Zero-point energy of FPS with the exact kinetic energy

In FPS, let ρ₁ and ρ₂ be the vectors from the central P to F and S, in units of 1.606 and 1.899 Å, and θ the angle between them. Put uᵢ = 1/|ρᵢ|, zᵢ = 1 − uᵢ and d = cos θ + 0.33. With the commonest isotopes and the centre of mass removed, in cm⁻¹,

H = −0.344∇₁² − 0.1462∇₂² − (0.4594∇₁ + 0.3885∇₂)² + V₁ + V₂ + (0.344u₁² + 0.1462u₂²)(70800d² + 15900d³) + W,
V₁ = 276000z₁² − 378000z₁³ + 20000000z₁⁶,
V₂ = 465000z₂² − 554000z₂³ + 20000000z₂⁶,
W = 58000z₁z₂ − 12000z₁u₁d − 18000z₂u₂d.

The potential was fitted to B3LYP/def2-TZVPP gradients near equilibrium, except for the sixth powers, which were added to keep each Vᵢ above most of its quadratic term. The rounded numbers define H. Bound the lowest of its levels E₀ ≤ E₁ ≤ … with zero angular momentum. All claims are about this model, not about experiment.

Bounds, including any figure marked "at least", are rounded outwards (lower ones down, upper ones up), and the coefficients of inequalities in the safe direction. Gaps and percentages come from the printed bounds.

Three steps lead to a solvable operator below H. The term with the sum of gradients is the central P atom's kinetic energy, which is nonnegative and is dropped. By Sturm's theorem V₁ ≥ 228000z₁² and V₂ ≥ 385000z₂². And completing squares, 58000z₁z₂ ≥ −20500z₁² − 41100z₂², −12000z₁u₁d ≥ −6550z₁² − 16000·0.344u₁²d² and −18000z₂u₂d ≥ −34700z₂² − 16000·0.1462u₂²d².

At zero angular momentum ψ depends only on the lengths ρᵢ and on c = cos θ, and on ρ₁ρ₂ψ each −∇ᵢ² acts as −∂²/∂ρᵢ² + uᵢ²L², with L² = −∂_c(1 − c²)∂_c. What is left therefore separates, since both bonds see the same angular operator L² + 54800d² + 15900d³. Its lowest levels λ are at least 220.06, 660.07 and 1098.11, as found in Legendre polynomials with the potential among high degrees replaced by its minimum.

Each bond is then a Kratzer problem k(−∂²/∂ρ² + λu²) + Dz², with levels D(1 − g/n²) for g = D/k and n = v + ½ + √(g + λ + ¼), v = 0, 1, …. For P–F, k = 0.344 and D = 228000 − 20500 − 6550 = 200950, so g ≈ 584157 and the lowest has n − √g ≈ 0.644111 and an energy of at least 338.27. For P–S, k = 0.1462 and D = 385000 − 41100 − 34700 = 309200, so g ≈ 2114910 and the lowest has n − √g ≈ 0.575744 and an energy of at least 244.67. Adding the two bonds' energies at the same λ, for quanta (v₁, v₂, angular), gives E₀ ≥ 582.94 from (0, 0, 0), E₁ ≥ 798.02 from (0, 0, 1), E₂ ≥ 1007.23 from (0, 1, 0) and E₃ ≥ 1011.87 from (0, 0, 2) (300 ms).

That bound on E₀ is 330 under the best upper bound below, or 36% of E₀. In the best trial state below (uncertified), the central atom's kinetic energy accounts for 186 of it, the lowered stretching curves for 64 and the cross terms for 60; the other 20 is gained by relaxing the state.

Temple's inequality needs a bound on E₁ above E₀ ≈ 912.4, and 798.02 is below it. Call the separable operator H₀. The levels of H₀ + t(H − H₀) rise with t, so a lower bound at one t holds at all larger t, and for H. If at some t a level's Ritz value is under the known bound on the next, Lehmann's method bounds that level and all lower ones from below. Starting from the separable state (0, 1, 0), with 520 functions (28 s):

t | known | Ritz value of the level beneath, at this t | new bounds
0.42 | E₂ ≥ 1007.23 | 989.3 | E₁ ≥ 989.3

Now take ρ₁^706.3 exp(−705ρ₁) ρ₂^1252 exp(−1251ρ₂) (1 − cos θ)^119(1 + cos θ)^60 times a polynomial in ρ₁, ρ₂ and cos θ. All integrals are rational multiples of its norm (4.1 s). The Ritz energy ε is an upper bound, and with E₁ ≥ 989.3 and the variance σ², Temple's lower bound is ε − σ²/(989.3 − ε), provided that the denominator is positive.

degree | functions | ε | σ² | Temple's bound | gap/E₀
0 | 1 | 933.9 | 23350 | 512.4 | 46%
2 | 10 | 913.8 | 2429 | 881.5 | 3.5%
4 | 35 | 912.6 | 195.7 | 909.9 | 0.30%
6 | 84 | 912.45 | 11.79 | 912.28 | 0.019%
8 | 165 | 912.4404 | 0.5999 | 912.4324 | 0.00088%
10 | 286 | 912.44018 | 0.02991 | 912.43978 | 4.4×10⁻⁵%

So 912.43978 ≤ E₀ ≤ 912.44018 for FPS. The harmonic frequencies of this H are 789.60, 729.22 and 312.17, and half their sum, 915.495, is too high by at least 3.0. The best state has ⟨z₁⟩ = 0.00310, ⟨z₂⟩ = 0.00141 and ⟨d⟩ = −0.00035, uncertified.

Gaps and ratios use the printed bounds unless stated. Intermediate decimals and uncertified values are each rounded from full precision, but the half sum and the gain from relaxing use the printed ones. The final lower bound is the row of degree 10.